A spin-6 Bose gas with collision energies 2, 4, 3, 0, 0, 4, 1: bounds for all particle numbers

N bosons of spin f = 6 share one spatial mode, so each has 13 states. With n_F the number of pairs of total spin F = 0, 2, 4, 6, 8, 10, 12,
H = 2 n₀ + 4 n₂ + 3 n₄ + 4 n₁₀ + n₁₂.
Bound the ground-state energy E_N for every N, and the energy per pair e = lim 2E_N/N².

Bounds are rounded outwards (lower ones down, upper ones up), and the certificate's constant and x_F terms down. Gaps and percentages come from the printed numbers.

The energy per pair is linear in the fractions x_F of pairs with each F, and any condensate bounds it from above. In one Zeeman state the x_F are squared Clebsch–Gordan coefficients, and the energies are about 1 for |6⟩, 2.435 for |5⟩, 1.417 for |4⟩, 1.159 for |3⟩, 1.649 for |2⟩, 1.923 for |1⟩ and 1.830 for |0⟩. The lowest has x = (0, 0, 0, 0, 0, 0, 1). Among all superpositions of two Zeeman states, the following have the two lowest interior minima. The state √p |6⟩ + √(1 − p) |−2⟩ has at most p² + 1.6486 (1 − p)² + 0.8803 p(1 − p), which is at most 0.823 at p = 0.683. The state √p |6⟩ + √(1 − p) |−3⟩ has at most p² + 1.1592 (1 − p)² + 1.3329 p(1 − p), which is at most 0.866 at p = 0.596. Varying all 13 amplitudes gives e ≤ 0.823, with x ≈ (0, 0, 0.038, 0.202, 0.207, 0.052, 0.501).

For k = 1, …, 12, the rank-k multipole's square, N + 2 Σ R_k(F) n_F with the 6j symbol R_k(F) = 13{6 6 F; 6 6 k}, isn't negative. So G_k = Σ R_k(F) x_F ≥ −1/(N − 1), which tends to 0. Minimizing over the x_F under such conditions bounds e from below. Start from e ≥ 0 at x₆ = 1, and each time impose the violated one that gains most. Only the closest runners-up are named, and bounds come from the unrounded minima.
1. G₅ = (−5236 x₀ − 578 x₂ + 2320 x₄ − 903 x₆ − 930 x₈ + 1749 x₁₀ + 484 x₁₂)/5236 is −0.172 there. Imposing G₅ ≥ 0 gives e ≥ 0.651, at x₆ ≈ 0.349 and x₁₂ ≈ 0.651. In its place, G₂ (which was −0.14) would give 0.178, G₁ (which was −0.50) would give 0.142 and G₄ (which was −0.27) would give no gain.
2. G₈ = (49742 x₀ − 23902 x₂ + 17461 x₄ − 16485 x₆ + 18657 x₈ + 6193 x₁₀ + 121 x₁₂)/49742 is −0.114 there. Imposing G₈ ≥ 0 gives e ≥ 0.654, at x₆ ≈ 0.186, x₈ ≈ 0.160 and x₁₂ ≈ 0.654. In its place, G₇ (which was −0.020) would give 0.653.
All 12 now hold. As Σ x_F = 1,
2 x₀ + 4 x₂ + 3 x₄ + 4 x₁₀ + x₁₂ ≥ 0.654 + 3.74 G₅ + 0.0273 G₈ + 5.0587 x₀ + 3.7719 x₂ + 0.6792 x₄ + 2.0933 x₁₀,
so for every N, 0.654 N(N − 1) − 3.7673 N ≤ 2E_N ≤ 0.823 N(N − 1). This certificate is rounded.

Unrounded, the best condensate has, for k ≤ 8, G₁ ≈ 0.29, G₂ ≈ 0.18, G₃ ≈ 0.31, G₄ ≈ 0.11, G₅ ≈ 0.0088, G₆ ≈ 0.034, G₇ ≈ 0.017, G₈ ≈ 0.032. With its energy rounded up to 0.823, the excess of 0.169 over 0.654 comes from the certificate's terms (multiplier times value in the unrounded state), led by 2.0933·0.0521 for x₁₀ (65%), 3.74·0.00884 for G₅ (20%) and 0.6792·0.0378 for x₄ (15%).

Any q of the bosons have at least the q-particle ground energy, so that energy per pair also bounds e. It can be taken for the plain H, or after subtracting the best multiples of the G_k.
q | levels | e ≥, plain | e ≥, with G_k | gap | time
2 | 7 | 0.000 | 0.654 | 19% | 1 ms
3 | 25 | 0.000 | 0.654 | 19% | 90 ms
4 | 86 | 0.404 | 0.672 | 17% | 0.1 s
6 | 676 | 0.509 | 0.705 | 13% | 1 s
Gaps are shares of 158/91 − 0.823, the gain over the mean pair energy. So 0.705 ≤ e ≤ 0.823, with the lower bound from the row q = 6, whose own certificate isn't printed. With the energy capped at that upper bound, the linear program proves that the optimal condensate has x₀ ≤ 0.024 and a spin per boson, √(42 G₁), of at most 5.29.

At finite N, the bounds on E_N are:
N | ≥ (same certificate) | ≥ (linear program at this N) | ≤ (diagonalization) | ≤ (condensate)
4 | −3.7 | 0.0 | 2.5 | 5.0
5 | −2.9 | 0.6 | 5.1 | 8.3
6 | −1.5 | 1.6 | 7.7 | 12.4
8 | 3.2 | 4.5 | 18.0 | 23.1
9 | 6.5 | 6.6 | 23.2 | 29.7